Free energy of the ternary alloy on the body-centred cubic lattice

The infinite body-centred cubic lattice has a site at each integer (x,y,z). Bonds join sites that differ by (1,0,0), (0,1,0), (0,0,1) or (1,1,1). Each site holds an atom a, b or c, at equal chemical potentials. aᵢ is 1 if site i holds a, [ab]ᵢⱼ is 1 if the two sites hold one a and one b, both are otherwise 0, and so on. The Boltzmann weight has a factor (5/6)^([ab]ᵢⱼ) · (1/2)^([ac]ᵢⱼ) · (1/3)^([bc]ᵢⱼ) for each bond. Z sums these weights on a box of N sites with free boundaries. Bound p = lim (ln Z)/N, which is −βf per site.

Bounds are rounded outwards (lower ones down, upper ones up). Gaps and percentages come from the printed numbers.

Give the states a, b, c independent probabilities (335/668, 83/167, 1/668) on every site. By Gibbs–Bogoliubov, p is at least any state's entropy plus its mean log weight, here 0.7033 + 1.9940 ln(5/6) + 0.0060 ln(1/2) + 0.0060 ln(1/3), so p ≥ 0.3290.

Order the sites by z, then y, then x, and write the weight as a product of one factor W per site, which depends on that site and on a few earlier ones, its shield. Summing over the last site turns its W into a number R(shield), and so on backwards, so each site multiplies Z by between min R and max R. Moving a positive factor from some sites in one W to their translates in another leaves p unchanged, and can make R more even. Site 0 is the origin, and its shield is the first k of 1, 2, … = (−1,0,0), (0,−1,0), (0,0,−1), (−1,−1,−1), (1,−1,0), (0,1,−1), (1,0,−1), (−1,−1,0), (−1,0,−1).

With nothing moved, only the sites that interact with site 0 matter.
W = (5/6)^([ab]₀₁ + [ab]₀₂ + [ab]₀₃ + [ab]₀₄) · (1/2)^([ac]₀₁ + [ac]₀₂ + [ac]₀₃ + [ac]₀₄) · (1/3)^([bc]₀₁ + [bc]₀₂ + [bc]₀₃ + [bc]₀₄). The 81 sums run from R(bbcc) = 0.1736 + 2×0.1111 = 0.3958 to R(aaaa) = 1 + 0.482 + 0.063 = 1.545.
Hence, rounding outwards, 0.3958 ≤ e^p ≤ 1.545, and −0.927 ≤ p ≤ 0.436.

Next, arbitrary moved factors are optimized for each side separately, the lower one by a local search. The upper bound is then the Markov entropy decomposition, which replaces the entropy per site by that of a site given its shield. Gaps are relative to Δ = p + 0.6561, the gain over uniformly random states, which is 1.00 at the midpoint of the best bounds.
k | shield states | p ≥ | p ≤ | gap/Δ | time
4 | 81 | 0.330 | 0.398 | 6.8% | 0.2 s
5 | 243 | 0.330 | 0.379 | 4.9% | 0.5 s
6 | 729 | 0.330 | 0.375 | 4.5% | 1 s
7 | 2,187 | 0.332 | 0.366 | 3.4% | 2 s
8 | 6,561 | 0.335 | 0.363 | 2.8% | 10 s
9 | 19,683 | 0.335 | 0.361 | 2.6% | 47 s

Adding (1,−1,0) at k = 5 divides the gap by 1.4, while adding (−1,0,−1) at k = 9 removes 7.1% of it. The Bethe approximation, 0.3460, is not excluded by the bounds. At k = 5, the upper bound is 0.436 with nothing moved, 0.398 with one-site factors and 0.379 with pairs, as with all factors.

The local distribution that attains the k = 9 upper bound has, uncertified, ⟨[ab]ᵢⱼ⟩ = 0.404, ⟨[ac]ᵢⱼ⟩ = 0.002 and ⟨[bc]ᵢⱼ⟩ = 0.001, against 0.498, 0.002 and 0.001 in the product state.